Building a superpotential for a Coulomb-plus-logarithmic potential for charmonium, one function at a time

In the continuum in three dimensions, H = −0.625∇² + V(r), in GeV and GeV⁻¹, for two quarks of mass 1.6, with V(r) = −0.3/r + 0.6 ln r. Bound the lowest level E with ℓ = 2 and with ℓ = 4 by factorizing H. Errors are relative to the kinetic energy.

Bounds are rounded outwards (lower ones down, upper ones up). Errors come from the printed numbers, unless stated otherwise.

For ℓ = 2 and any φ(r), let A = d/dr − 3/r + φ. On reduced radial functions H = 0.625A†A + L, where L = V + 0.625(φ′ + 6φ/r − φ²), so E ≥ inf L (Barta), as A†A ≥ 0. If the solution of Au = 0 has a finite norm and energy, it gives the upper bound ⟨L⟩. Maximizing inf L is a convex problem. Of 27 candidate terms, each step adds the one that does best and can be rounded and proved in interval arithmetic, with near ties going to the shorter formula. A few of the others, picked by rank, are compared with it, using unrounded and uncertified optima. The tables give each step's bounds, L at a few radii, and the time to round and prove the lower bound. Errors are measured from the middle of the node count's interval.

1. Alone, a constant leaves an error of 13%. Using 1/(20 + r) instead would make it 1.5 times as large, and using e^(−0.05r) instead would make it 1.5 times as large. With φ = 0.7, L = 2.325/r − 0.30625 + 0.6 ln r ≥ 1.106, tightest at r ≈ 3.9. Here u = r³ exp(−0.7r).
2. Adding 1/(5 + r) removes 98% of the error. That gain would be 99% as large with e^(−0.2r), 90% with r/(4 + r²) and under 1% with 1/r. With φ = 1.31 − 5.49/(5 + r), L = 4.6125/r − 1.0725625 + 0.6 ln r − 20.5875/(r(5 + r)) + 8.989875/(5 + r) − 15.4063125/(5 + r)² ≥ 1.14877, tightest at r ≈ 2.2 and 5.1. Here u = r³ (5 + r)^(5.49) exp(−1.31r).
3. Adding r/√(25 + r²) removes 71% of the error. That gain would be 68% as large with r e^(−0.2r), 56% with r/(25 + r²) and 13% with 1/r. With φ = 1.6 − 7.01/(5 + r) − 0.1928r/√(25 + r²), L = 5.7/r − 1.6 + 0.6 ln r − 0.8435/√(25 + r²) + 0.3856r/√(25 + r²) − 26.2875/(r(5 + r)) + 14.02/(5 + r) − 0.0232324r²/(25 + r²) − 1.68941r/((5 + r)√(25 + r²)) − 26.3313125/(5 + r)² + 0.1205r²/(25 + r²)^(3/2) ≥ 1.14932, tightest at r ≈ 3.0 and 6.2.
4. Adding r e^(−0.04r²) removes 87% of the error. That gain would be 96% as large with e^(−0.2r). With φ = 1.79 − 8.059/(5 + r) − 0.32197r/√(25 + r²) + 0.00334r e^(−0.04r²), φ′ = 8.059/(5 + r)² − 8.04925/(25 + r²)^(3/2) + 0.0001336(25 − 2r²)e^(−0.04r²) and L ≥ 1.149514, tightest at r ≈ 2.4, 5.0 and 8.4.
5. Adding r e^(−r²) removes 47% of the error. That gain would be 73% as large with r/√(1 + r²). With φ = 1.795 − 8.089/(5 + r) − 0.32527r/√(25 + r²) + 0.003499r e^(−0.04r²) − 0.0078r e^(−r²), φ′ = 8.089/(5 + r)² − 8.13175/(25 + r²)^(3/2) + 0.00013996(25 − 2r²)e^(−0.04r²) + 0.0078(2r² − 1)e^(−r²) and L ≥ 1.149528, tightest at r ≈ 2.8 and 5.1.

A validated node count gives 1.149543976 < E < 1.149543977, with a kinetic energy near 0.336.
step | lower | error | upper | error | L(2) | L(3.1) | L(4.5) | L(6.2) | L(9) | time
1 | 1.106 | 13% | 1.1581 | 2.5% | 1.272 | 1.123 | 1.113 | 1.163 | 1.270 | 8 ms
2 | 1.14877 | 0.23% | 1.1495534 | 0.0028% | 1.14889 | 1.14933 | 1.14890 | 1.14949 | 1.15841 | 50 ms
3 | 1.14932 | 0.067% | 1.14954478 | 0.00024% | 1.15052 | 1.14933 | 1.14945 | 1.14932 | 1.15097 | 0.1 s
4 | 1.149514 | 0.0089% | 1.149544045 | 0.000020% | 1.149580 | 1.149524 | 1.149516 | 1.149521 | 1.149525 | 0.2 s
5 | 1.149528 | 0.0048% | 1.149543990 | 4.0×10⁻⁶% | 1.149674 | 1.149532 | 1.149531 | 1.149539 | 1.149530 | 0.4 s

Refitting without one term multiplies the final unrounded error by 100 (a constant), 84 (1/(5 + r)), 27 (r/√(25 + r²)), 13 (r e^(−0.04r²)) and 1.9 (r e^(−r²)). At step 4 the dual optimum (uncertified), the lowest-energy distribution that these terms can't rule out, puts probabilities 0.226, 0.672 and 0.102 at r ≈ 2.51, 4.79 and 8.30. Its ⟨r⟩ ≈ 4.63 and ⟨V⟩ ≈ 0.813 compare with the true 4.62 and 0.813.

For ℓ = 4, L = V + 0.625(φ′ + 10φ/r − φ²).

1. Alone, a constant leaves an error of 7.9%. Using 1/(20 + r) instead would make it 1.7 times as large, and using e^(−0.05r) instead would make it 1.9 times as large. With φ = 0.7, L = 4.075/r − 0.30625 + 0.6 ln r ≥ 1.443, tightest at r ≈ 6.8. Here u = r⁵ exp(−0.7r).
2. Adding 1/(10 + r) removes 99% of the error. That gain would be 98% as large with r e^(−0.05r). With φ = 1.379 − 11.513/(10 + r), L = 8.31875/r − 1.188525625 + 0.6 ln r − 71.95625/(r(10 + r)) + 19.84553375/(10 + r) − 75.647605625/(10 + r)² ≥ 1.46824, tightest at r ≈ 5.4 and 9.5. Here u = r⁵ (10 + r)^(11.513) exp(−1.379r).
3. Adding r/(400 + r²) removes 57% of the error. That gain would be 54% as large with r e^(−0.0025r²). With φ = 1.58 − 13.76/(10 + r) − 4.426r/(400 + r²), L = 9.575/r − 1.56025 + 0.6 ln r − 86/(r(10 + r)) + 27.176/(10 + r) − 109.736/(10 + r)² − 30.42875/(400 + r²) + 8.74135r/(400 + r²) − 76.1272r/((10 + r)(400 + r²)) − 6.7109225r²/(400 + r²)² ≥ 1.468363, tightest at r ≈ 5.1 and 8.7.

A validated node count gives 1.468455533 < E < 1.468455534, with a kinetic energy near 0.321.
step | lower | error | upper | error | L(3) | L(5.5) | L(7.4) | L(9.5) | L(10) | time
1 | 1.443 | 7.9% | 1.4735 | 1.6% | 1.711 | 1.458 | 1.445 | 1.473 | 1.483 | 10 ms
2 | 1.46824 | 0.067% | 1.4684567 | 0.00036% | 1.47749 | 1.46825 | 1.46837 | 1.46826 | 1.46828 | 60 ms
3 | 1.468363 | 0.029% | 1.46845582 | 0.000089% | 1.47300 | 1.468382 | 1.468395 | 1.468385 | 1.468419 | 0.1 s

At step 3 the dual optimum (uncertified), the lowest-energy distribution that these terms can't rule out, puts probabilities 0.342, 0.656 and 0.002 at r ≈ 5.08, 8.72 and 27.2. Its ⟨r⟩ ≈ 7.51 and ⟨V⟩ ≈ 1.15 compare with the true 7.51 and 1.15.

These factorizations alone put the excitation energy between 0.31881 and 0.31893.